The best order of 7 unequal ions in a quartic well

7 classical particles move on the x axis: 2 of kind A (charge q = 1, trap energy 0.25x⁴), 2 of kind B (charge q = 3, trap energy 0.75x⁴), 2 of kind C (charge q = 6, trap energy 1.5x⁴) and 1 of kind D (charge q = 9, trap energy 2.25x⁴). A pair at distance r adds qq′/r. Find the order in the ground state, and enclose its energy E₀.

Bounds, including the cost of other orders, are rounded outwards (lower ones down, upper ones up), and the closest rival's energy down and its slack up. Percentages come from the printed bounds.

In a fixed order each pair energy is convex in x′ − x, so it lies above its tangent at trial positions, a constant force qq′/r². The particles then decouple. With G the net force on one from the others, minimizing qx⁴/4 − Gx gives E ≥ E_trial − Σ [qx⁴/4 − Gx + ¾(G⁴/q)^(1/3)] for that whole order. Take ACCBBDA at −2.52, −1.83, −0.84, 0.01, 0.68, 1.65, 2.48. For each later particle, a row gives the distance, the pair energy and the force on that particle.
A₁ | 0.69, 8.6957, 12.602 | 1.68, 3.5714, 2.126 | 2.53, 1.1858, 0.469 | 3.2, 0.9375, 0.293 | 4.17, 2.1583, 0.518 | 5, 0.2, 0.04
C₂ | 0.99, 36.3636, 36.731 | 1.84, 9.7826, 5.317 | 2.51, 7.1713, 2.857 | 3.48, 15.5172, 4.459 | 4.31, 1.3921, 0.323
C₃ | 0.85, 21.1765, 24.913 | 1.52, 11.8421, 7.791 | 2.49, 21.6867, 8.71 | 3.32, 1.8072, 0.544
B₄ | 0.67, 13.4328, 20.049 | 1.64, 16.4634, 10.039 | 2.47, 1.2146, 0.492
B₅ | 0.97, 27.8351, 28.696 | 1.8, 1.6667, 0.926
D₆ | 0.83, 10.8434, 13.064
particle | G | qx³ | slack
A₁ | −16.048 | −16.003 | 5.3×10⁻⁵
C₂ | −37.085 | −36.771 | 0.00082
C₃ | −3.101 | −3.556 | 0.0084
B₄ | 0.119 | 3×10⁻⁶ | 0.029
B₅ | 1.368 | 0.943 | 0.020
D₆ | 39.358 | 40.429 | 0.0079
A₇ | 15.389 | 15.253 | 0.00050
The rows' pair energies sum to 16.7487 + 70.2268 + 56.5125 + 31.1108 + 29.5018 + 10.8434, and the trap adds 53.9456. The minimum for ACCBBDA is therefore in [268.822, 268.890].

trial for ACCBBDA | lower | upper | gap/E₀
equal spacing 0.8 from −2.5, matched to the equilibrium | 181 | 275 | 35%
equilibrium rounded to 0.1 | 255 | 270 | 5.6%
equilibrium rounded to 0.01 | 268.822 | 268.890 | 0.025%
equilibrium rounded to 0.001 | 268.870 | 268.886 | 0.0060%

The closest rival, ACBCBDA, taken at −2.52, −1.83, −1.03, −0.2, 0.67, 1.64, 2.48, has the unbalanced forces 0.08, 0.011, −0.519, 0.274, −0.444, 0.984, −0.14, so it can't go below its energy less its slack, 269.405 − 0.154 = 269.251. Certifying all 318 orders (up to reflection) at their equilibria, in interval arithmetic, took 0.5 s. The table has the lowest 14 and the highest two.
rank | order | spacings | E, at least
1 | ACCBBDA | 0.69, 0.99, 0.85, 0.67, 0.96, 0.83 | 268.8855
2 | ACBCBDA | 0.69, 0.80, 0.83, 0.87, 0.98, 0.84 | 269.401
3 | ACCBADB | 0.69, 1.00, 0.86, 0.50, 0.77, 0.96 | 269.587
4 | ACCABDB | 0.69, 1.00, 0.65, 0.50, 0.99, 0.96 | 269.665
5 | ADBACCB | 0.84, 0.96, 0.49, 0.65, 1.02, 0.81 | 269.669
6 | ADABCCB | 0.83, 0.75, 0.49, 0.86, 1.02, 0.81 | 269.678
7 | ADACBCB | 0.83, 0.78, 0.67, 0.86, 0.82, 0.81 | 269.711
8 | AADBBCC | 0.36, 0.75, 0.97, 0.67, 0.84, 0.99 | 269.729
9 | ABCCBDA | 0.51, 0.79, 1.04, 0.88, 0.98, 0.84 | 269.731
10 | ADBCACB | 0.84, 0.98, 0.87, 0.65, 0.63, 0.81 | 269.740
11 | AADBCCB | 0.36, 0.75, 1.00, 0.89, 1.03, 0.82 | 269.759
12 | ACBBCDA | 0.69, 0.79, 0.64, 0.86, 1.19, 0.84 | 269.798
13 | ADABBCC | 0.83, 0.74, 0.48, 0.65, 0.83, 0.99 | 269.813
14 | ADBBACC | 0.83, 0.95, 0.65, 0.48, 0.62, 0.98 | 269.858
317 | BAABCDC | 0.43, 0.28, 0.42, 0.80, 1.26, 1.16 | 275.44
318 | BAABDCC | 0.43, 0.28, 0.42, 0.95, 1.26, 1.01 | 275.84
The first equilibrium's energy is at most 268.8856. So 268.8855 ≤ E₀ ≤ 268.8856, and the ground state is ACCBBDA. Any inequivalent order costs at least 0.51 more, about 0.19% of E₀.